Sharing the kinetic energy among the terms of the potential 0.5√r + r⁴

In the continuum in three dimensions, H = −∇² + V(r) (ħ = 1, mass ½), with V(r) = 0.5√r + r⁴. Bound the lowest level E for ℓ = 0, ℓ = 1 and ℓ = 3 by splitting H into two one-term problems. Errors, in brackets, are relative to the kinetic energy.

Bounds are rounded outwards (lower ones down, upper ones up), and the scaled levels ε are rounded down. Errors come from the printed numbers.

Give each term a share x of T = −∇². The lowest level of a sum is at least the sum of the lowest levels, which by scaling are 0.5^(4/5) x^(1/5) ε for 0.5√r and x^(2/3) ε for r⁴. Each ε is the level for coefficients of unit size. It depends on λ, where the centrifugal term is (λ² − ¼)/r². Validated node counts bound ε from below. The best shares make ⟨T⟩ equal in the pieces' own ground states. Next, λ²/r² can have its own shares y, so that a piece's kinetic part is proportional to x(−d²/dr² − 1/(4r²)) + yλ²/r², and its own λ is λ√(y/x). The best y make the pieces agree on ⟨1/r²⟩ too. Moments are uncertified, as is a piece's slack, which is its energy in the true state minus its lowest level. Errors are measured from the middle of the true level's interval.

For ℓ = 0, λ = 0.5, and the true level has 4.25837 < E < 4.25838, ⟨T⟩ ≈ 2.57 and ⟨1/r²⟩ ≈ 3.14. With ε = 1.83339 and 3.79967, equal shares give 0.917 + 2.394, or E ≥ 3.31 (37%), and ⟨T⟩ ≈ 0.367 and 3.19. Shares 0.0438 and 0.9562 give 0.56328 + 3.68789, or E ≥ 4.2511 (0.28%), with ⟨T⟩ ≈ 2.57 and 2.57, and ⟨1/r²⟩ ≈ 3.91 and 3.10. With both kinds of share:
term | x | y | own λ | ε | level | ⟨1/r²⟩ | share of slack
0.5√r | 0.034 | 0.0669 | 0.70136 | 1.94107 | 0.56691 | 3.14 | 97%
r⁴ | 0.966 | 0.9331 | 0.49141 | 3.77343 | 3.68741 | 3.14 | 3%
This sums to E ≥ 4.2543 (0.16%), so y removes 44% of the error. The radial function exp(−½(r/b)²) has ⟨H⟩ ≈ 1.5/b² + 0.518526√b + 3.75b⁴. At b = 0.759 that is 2.60380 + 0.45174 + 1.24451, so E ≤ 4.301 (1.7%). The radial function exp(−½(r/b)^2.4) has ⟨H⟩ ≈ 1.995166/b² + 0.488529√b + 2.04604b⁴. At b = 0.88 that is 2.57640 + 0.45828 + 1.22700, so E ≤ 4.2617 (0.13%).

For ℓ = 1, λ = 1.5, and the true level has 7.62733 < E < 7.62734, ⟨T⟩ ≈ 4.78 and ⟨1/r²⟩ ≈ 1.19. With ε = 2.30049 and 7.10844, equal shares give 1.150 + 4.478, or E ≥ 5.62 (42%), and ⟨T⟩ ≈ 0.460 and 5.97. Shares 0.0268 and 0.9732 give 0.64065 + 6.98086, or E ≥ 7.6215 (0.12%), with ⟨T⟩ ≈ 4.78 and 4.78, and ⟨1/r²⟩ ≈ 1.38 and 1.19. With both kinds of share:
term | x | y | own λ | ε | level | ⟨1/r²⟩
0.5√r | 0.017 | 0.035 | 2.1523 | 2.54182 | 0.64626 | 1.20
r⁴ | 0.983 | 0.965 | 1.4862 | 7.05967 | 6.97943 | 1.20
This sums to E ≥ 7.6256 (0.036%), so y removes 70% of the error. The radial function r exp(−½(r/b)^2.4) has ⟨H⟩ ≈ 3.536055/b² + 0.55913√b + 4.26048b⁴. At b = 0.86 that is 4.78104 + 0.51852 + 2.33052, so E ≤ 7.6301 (0.058%).

For ℓ = 3, λ = 3.5, and the true level has 15.510624 < E < 15.510625, ⟨T⟩ ≈ 10.0 and ⟨1/r²⟩ ≈ 0.609. With ε = 2.95445 and 14.9234, equal shares give 1.477 + 9.401, or E ≥ 10.87 (46%), and ⟨T⟩ ≈ 0.591 and 12.5. Shares 0.0146 and 0.9854 give 0.72866 + 14.77779, or E ≥ 15.5064 (0.042%), with ⟨T⟩ ≈ 9.98 and 10.0, and ⟨1/r²⟩ ≈ 0.664 and 0.608. With both kinds of share:
term | x | y | own λ | ε | level | ⟨1/r²⟩
0.5√r | 0.0076 | 0.0171 | 5.2500 | 3.3871 | 0.733106 | 0.608
r⁴ | 0.9924 | 0.9829 | 3.4832 | 14.8523 | 14.776953 | 0.609
This sums to E ≥ 15.51005 (0.0057%), so y removes 86% of the error. The radial function r³ exp(−½(r/b)^2.4) has ⟨H⟩ ≈ 6.8974/b² + 0.643847√b + 10.35466b⁴. At b = 0.831 that is 9.98811 + 0.58693 + 4.93787, so E ≤ 15.5130 (0.024%).